Two equal rooms joined by two doors

The hard box 0 < x < 14, 0 < y < 7 has a thin hard wall at x = 7, open for 1 < y < 3 and 4 < y < 5. Bound the lowest levels of the continuum −∇².

Bounds, including those on the lowest level's shift, are rounded outwards (lower ones down, upper ones up). Gaps and the shift come from the printed numbers.

Without the wall, the first levels are 5π²/196 = 0.2518 and 2π²/49 = 0.40284. With the doors shut, the first is 2π²/49 = 0.40284. At energy E, the mode sin qy with q = mπ/7 has κ = √(q² − E), and with unit value at the wall and zero at both ends, its slope drops there by D = 2κ coth 7κ.

Weinstein's method lowers the levels by relaxing ψ = 0 on the wall to the single condition ∫gψ dy = 0. Take g = 1 on (0, 0.75), 8 on (0.75, 1), 12 on (3, 3.25), 5 on (3.25, 3.75), 10 on (3.75, 4), 9 on (5, 5.25) and 2 on (5.25, 7), so that G = ∫g sin qy dy = [1 + 7 cos(3q/4) − 8 cos(q) + 12 cos(3q) − 7 cos(13q/4) + 5 cos(15q/4) − 10 cos(4q) + 9 cos(5q) − 7 cos(21q/4) − 2 cos(7q)]/q. At E = 0.376:

m | κ | D | G | G²/D ≤
1 | 0.41783i | −3.794 | 11.786 | −36.61
2 | 0.6555 | 1.311 | −2.640 | 5.32
3 | 1.1987 | 2.397 | −1.226 | 0.63
4 | 1.687 | 3.374 | 0.376 | 0.05
5 | 2.1586 | 4.317 | 7.885 | 14.41
6 | 2.622 | 5.244 | 3.677 | 2.58
7 | 3.081 | 6.162 | −3.6652 | 2.19
8 | 3.5376 | 7.075 | −0.886 | 0.12
9 | 3.9924 | 7.985 | 4.368 | 2.39
10 | 4.446 | 8.892 | −2.682 | 0.81

The later terms add at most 6.98, for a total of at most −1.13. A negative total means that the constraint removes the one level below E, so λ₁ ≥ 0.376. From above, let ψ solve −∇²ψ = Eψ in each room. Across the doors it is piecewise linear, with 0 at the ends and 5 at 1.5, 6 at 2, 6 at 2.5 and 4 at 4.5. Its transform is F = [−10 sin(q) + 8 sin(3q/2) + 2 sin(2q) + 12 sin(5q/2) − 12 sin(3q) − 8 sin(4q) + 16 sin(9q/2) − 8 sin(5q)]/q². At E = 0.384:

m | κ | D | F | F²D ≤
1 | 0.427293i | −5.634 | 8.374 | −395.0
2 | 0.6494 | 1.299 | 6.041 | 47.5
3 | 1.1953 | 2.391 | 2.351 | 13.3
4 | 1.685 | 3.370 | −1.114 | 4.2
5 | 2.1567 | 4.313 | −5.935 | 152.0
6 | 2.6205 | 5.241 | −3.316 | 57.7
7 | 3.080 | 6.160 | 2.026 | 25.3
8 | 3.5365 | 7.073 | 0.626 | 2.8
9 | 3.9914 | 7.983 | −0.527 | 2.3
10 | 4.445 | 8.890 | 0.910 | 7.4

The later terms add at most 68.4, for a total of at most −14.1. This has the sign of ∫|∇ψ|² − Eψ², so λ₁ ≤ 0.384. With several functions of each kind the sums become matrices, whose negative eigenvalues count the levels. The first row below starts afresh, with a constant g on each piece of wall and a single hat function in each door, and later rows subdivide these, most finely near the wall's tips. Levels that the first row already fixes to within 0.05% are left out.

functions g, ψ | λ₁ | λ₃ | λ₄ | λ₁'s gap/shift | time
3, 2 | 0.371 to 0.387 | 0.864 to 0.924 | 0.969 to 0.996 | 68% | 0.1 s
11, 8 | 0.3773 to 0.3812 | 0.885 to 0.900 | 0.9875 to 0.9921 | 17% | 0.2 s
21, 16 | 0.37872 to 0.37971 | 0.8905 to 0.8944 | 0.9892 to 0.9904 | 4.2% | 0.3 s
45, 36 | 0.379157 to 0.379239 | 0.8922 to 0.8926 | 0.9897 to 0.9899 | 0.35% | 0.5 s

The shift of λ₁ from the shut room is 0.02360 to 0.02369, and the table divides by the first. This shift is also the splitting from the lowest odd state, since that ignores the doors.